Seven strictly correlated electrons in a row of three Gaussian dots

On a continuous line, the density ρ is a sum of normalized peaks, with weights 3 for exp(−0.5x²), 0.9 for exp(−(x − 3)²) and 3.1 for exp(−0.5(x − 7)²). Pairs at distance d repel with w = exp(−d/4). V is the least mean repulsion of any plan, a joint distribution of the seven positions with density ρ.

Bounds on the repulsion are rounded outwards (lower ones down, upper ones up). Gaps come from the printed numbers.

Let N(x) be the mean number to the left of x. For falling, convex w, Seidl's plan is optimal (Colombo, De Pascale and Di Marino): draw t uniformly from (0, 1), and put the electrons where N(x) = t, t + 1, t + 2, t + 3, t + 4, t + 5 and t + 6. It keeps the count in every interval as steady as whole numbers allow. Here the electrons' territories meet at x = −0.43, 0.43, 1.99, 5.16, 6.63 and 7.46.

To bound its energy, cut t into K equal slices. Since w is convex, a pair's mean repulsion in a slice is at least w at its mean distance (Jensen), and at most the chord of w there, drawn across all distances that the positions' ranges allow (w at the least, if they are unbounded). For K = 5, with the chords from unrounded positions:
t | ranges of the positions | mean positions | repulsion ≥ | ≤
0 to 0.2 | −∞ to −1.50, −0.43 to −0.25, 0.43 to 0.62, 1.99 to 2.51, 5.16 to 5.70, 6.63 to 6.80, 7.46 to 7.65 | −1.940, −0.341, 0.525, 2.261, 5.465, 6.713, 7.553 | 8.301 | 8.623
0.2 to 0.4 | −1.50 to −1.11, −0.25 to −0.08, 0.62 to 0.84, 2.51 to 2.91, 5.70 to 6.01, 6.80 to 6.96, 7.65 to 7.86 | −1.290, −0.168, 0.729, 2.714, 5.865, 6.878, 7.754 | 8.512 | 8.533
0.4 to 0.6 | −1.11 to −0.84, −0.08 to 0.08, 0.84 to 1.11, 2.91 to 3.31, 6.01 to 6.25, 6.96 to 7.12, 7.86 to 8.13 | −0.97, 0.00, 0.97, 3.11, 6.13, 7.04, 7.99 | 8.545 | 8.563
0.6 to 0.8 | −0.84 to −0.62, 0.08 to 0.25, 1.11 to 1.47, 3.31 to 3.85, 6.25 to 6.45, 7.12 to 7.29, 8.13 to 8.52 | −0.73, 0.17, 1.27, 3.55, 6.35, 7.20, 8.31 | 8.492 | 8.517
0.8 to 1 | −0.62 to −0.43, 0.25 to 0.43, 1.47 to 1.99, 3.85 to 5.16, 6.45 to 6.63, 7.29 to 7.46, 8.52 to ∞ | −0.53, 0.34, 1.72, 4.49, 6.54, 7.37, 8.95 | 8.280 | 8.670

Averaging over the slices, with the last upper bound standing for V in gap/V:
K | V ≥ | V ≤ | gap/V | time
1 | 8.40 | 10.47 | 25% | 0.02 s
2 | 8.41 | 9.08 | 7.9% | 0.03 s
5 | 8.4260 | 8.5812 | 1.8% | 0.07 s
20 | 8.4303 | 8.4508 | 0.24% | 0.2 s
100 | 8.43090 | 8.43352 | 0.031% | 1 s
500 | 8.43097 | 8.43137 | 0.0047% | 6 s

The dual certificate is the Kantorovich potential u, whose slope at x is the leftward force from the other electrons when one is at x. With u(−∞) = 0, uncertified and from unrounded positions:
x | ρ | N(x) | the others | u′ | u
−2 | 0.16 | 0.068 | −0.4, 0.5, 2.2, 5.4, 6.7, 7.5 | 0.48 | 1.96
−1 | 0.73 | 0.476 | 0.0, 0.9, 3.1, 6.1, 7.0, 8.0 | 0.54 | 2.48
0 | 1.2 | 1.500 | −1.0, 1.0, 3.1, 6.1, 7.0, 8.0 | 0.25 | 2.90
1 | 0.74 | 2.526 | −0.9, 0.0, 3.2, 6.2, 7.1, 8.0 | −0.04 | 2.98
2 | 0.35 | 3.003 | −3.1, −0.4, 0.4, 5.2, 6.6, 7.5 | −0.12 | 2.95
3 | 0.52 | 3.446 | −1.0, 0.0, 0.9, 6.1, 7.0, 7.9 | −0.07 | 2.85
4 | 0.20 | 3.833 | −0.6, 0.3, 1.5, 6.5, 7.3, 8.6 | 0.01 | 2.81
5 | 0.18 | 3.968 | −0.5, 0.4, 1.9, 6.6, 7.4, 9.3 | 0.13 | 2.88
6 | 0.75 | 4.392 | −1.1, −0.1, 0.8, 2.9, 7.0, 7.9 | 0.07 | 2.95
7 | 1.2 | 5.450 | −1.0, 0.0, 0.9, 3.0, 6.1, 7.9 | −0.22 | 2.91
8 | 0.75 | 6.508 | −1.0, 0.0, 1.0, 3.1, 6.1, 7.0 | −0.53 | 2.51
9 | 0.17 | 6.929 | −0.5, 0.4, 1.8, 4.7, 6.6, 7.4 | −0.48 | 2.00

Moving the peaks, with their shapes fixed (K = 200):
centres | V ≥ | V ≤
0, 1.5, 3.5 | 11.9383 | 11.9398
0, 2.25, 5.25 | 9.9044 | 9.9057
0, 4.5, 10.5 | 6.6301 | 6.6313
0, 6, 14 | 5.6917 | 5.6930